Temple's bound for H₈⁷⁺ as a tetrahedron with a larger concentric tetrahedron

Nuclei 1–4 (charge 1) are 1.6 from the origin along (1,1,1), (1,−1,−1), (−1,1,−1) and (−1,−1,1); nuclei 5–8 (charge 1) are 3.2 from the origin along (1,1,1), (1,−1,−1), (−1,1,−1) and (−1,−1,1). They are held fixed. An electron in ℝ³, at distances r₁, …, r₈ from them, has H = −½Δ − 1/r₁ − … − 1/r₈ in atomic units. We enclose its ground energy E from a trial function's mean ⟨H⟩ and variance σ².

Bounds are rounded outwards (lower ones down, upper ones up), and gaps come from the printed numbers. Each basis's ⟨H⟩ and Eckart's numerator are rounded up, and ρ and Eckart's denominator down.

The point group Td makes the sites within {1–4} and {5–8} equivalent. The distances, which the sums use unrounded, are
site | to 1 | to 2 | to 3 | to 4 | to 5 | to 6 | to 7 | to 8 | others' charge/distance, summed | ⟨H⟩ in its 1s orbital
1 | 0 | 2.61 | 2.61 | 2.61 | 1.6 | 4.03 | 4.03 | 4.03 | 2.52 | −2.93
5 | 1.6 | 4.03 | 4.03 | 4.03 | 0 | 5.23 | 5.23 | 5.23 | 1.94 | −2.38

The ground state has no node, so the group leaves it unchanged, and all trial functions below are invariant too. If ρ is at most the next level of that symmetry, then ⟨(H−E)(H−ρ)⟩ ≥ 0, so E ≥ ⟨H⟩ − σ²/(ρ − ⟨H⟩) once ⟨H⟩ < ρ. Birman–Schwinger with N Sturmian shells on each of the 8 sites and a bounded tail certifies these floors under the first three such levels:
N | lowest | second | third | time
2 | −5.65 | −5.51 | −4.22 | 30 ms
4 | −3.50 | −3.05 | −2.37 | 20 ms
6 | −3.26 | −2.47 | −1.84 | 30 ms
8 | −3.24 | −2.36 | −1.77 | 60 ms
12 | −3.23 | −2.32 | −1.74 | 0.2 s
20 | −3.221 | −2.312 | −1.734 | 3.2 s
So take ρ = −2.32.

As a first trial function u, add up
10e^(−0.5rᵢ²) + 6e^(−3rᵢ²) for i = 1–4;
2e^(−3rᵢ²) for i = 5–8.
With T = −½Δ and V = T − H, normalized u has ⟨T⟩ = 0.565, ⟨V⟩ = 3.753, ‖Tu‖² = 1.135, 2⟨Tu,Vu⟩ = 5.790 and ⟨V²⟩ = 15.202. So ⟨H⟩ is in [−3.189, −3.188] and σ² = ‖Hu‖² − ⟨H⟩² ≈ 1.135 − 5.790 + 15.202 − 10.167, from unrounded integrals, is at most 0.380, which gives E ≥ −3.189 − 0.380/0.868 ≥ −3.63.

Now give each site Gaussians with exponents 0.025×2.5ʲ, j = 0–31 for s, 1–10 for p, 1–6 for d and 2–4 for f, and keep their combinations of that symmetry; the interval integrals take 26 s. Temple uses the Ritz vector, and Lehmann's bound is Temple's maximized over the basis, which grows in j or in angular momentum, whichever gives the smaller σ². The split is the percentage of σ² within 0.12 of a site, from 0.12 to 1.2, and beyond 1.2 (uncertified).
basis | size | ⟨H⟩ | σ² ≤ | split | Temple | Lehmann | its gap/(−E)
s, j≤3 | 8 | −3.148 | 0.426 | 36/52/12 | −3.67 | −3.59 | 14%
s, j≤6 | 14 | −3.198 | 0.280 | 75/17/8 | −3.52 | −3.46 | 8.1%
s, j≤10 | 22 | −3.2001 | 0.0926 | 52/21/27 | −3.306 | −3.284 | 2.6%
sp, j≤10 | 42 | −3.2186 | 0.0481 | 91/5/4 | −3.273 | −3.268 | 1.5%
sp, j≤15 | 52 | −3.21861 | 0.00877 | 54/22/24 | −3.2284 | −3.2276 | 0.28%
sp, j≤20 | 62 | −3.21861 | 0.00454 | 11/42/47 | −3.2237 | −3.2226 | 0.12%
spd, j≤20 | 74 | −3.219482 | 0.000595 | 80/10/10 | −3.22015 | −3.22009 | 0.019%
spd, j≤25 | 84 | −3.219482 | 0.000178 | 33/35/32 | −3.21968 | −3.21963 | 0.0046%
spdf, j≤25 | 96 | −3.2194907 | 9.37×10⁻⁵ | 55/31/14 | −3.219595 | −3.219577 | 0.0027%
spdf, j≤31 | 108 | −3.2194907 | 4.88×10⁻⁵ | 15/59/26 | −3.219545 | −3.219528 | 0.0012%
In the last row Temple's bound is 4.88×10⁻⁵/0.899 ≈ 5.4×10⁻⁵ under ⟨H⟩, and beats the Sturmian floor −3.221.

Raising the top exponent from 238 to 23283 divides σ² by 5.5 and lifts Temple's bound by 0.045, while the unrounded ⟨H⟩ moves by 7×10⁻⁶. A missing cusp costs variance in proportion to (charge × ψ)² at the site. The best ψ has |ψ| = 0.31 at {1–4} and |ψ| = 0.076 at {5–8}, which, counting every site, predicts shares of 94% and 6%; within 0.12 of the sites, the row sp, j≤10 has 94% and 6%.

Leaving out some of the 108 functions moves the two unrounded bounds as follows:
left out | ⟨H⟩ rises by | Lehmann falls by
j>10 | 7.0×10⁻⁶ | 0.043
exponents up to 0.0625 | 6.9×10⁻⁸ | 4.2×10⁻⁷
p | 0.00025 | 0.0020
d | 8.4×10⁻⁵ | 0.00080
f | 8.4×10⁻⁶ | 4.9×10⁻⁵
those on {1–4} | 0.085 | 0.32
those on {5–8} | 0.0021 | 0.0012

The second level's floor from N = 2, −5.51, is under E itself and can't serve as ρ. With ρ = −3.05 from N = 4, Temple's last gap would be 0.00029 in place of 5.4×10⁻⁵. Ignoring symmetry, ρ couldn't exceed the first excited level, about −2.817 (uncertified), which would widen the gap at least 2.2-fold. Lehmann's method with two levels under ρ = −1.74 gives E ≥ −3.219513. Its floor for the second level of this symmetry, with the second Ritz value, puts that level in [−2.309574, −2.309506], which is [0.909916, 0.910007] above E. By Eckart's inequality, at most (⟨H⟩ − E)/(ρ − E) ≤ 2.3×10⁻⁵/0.899 ≤ 2.6×10⁻⁵ of the last Ritz vector's squared norm lies outside the true state. Altogether −3.219513 ≤ E ≤ −3.2194907.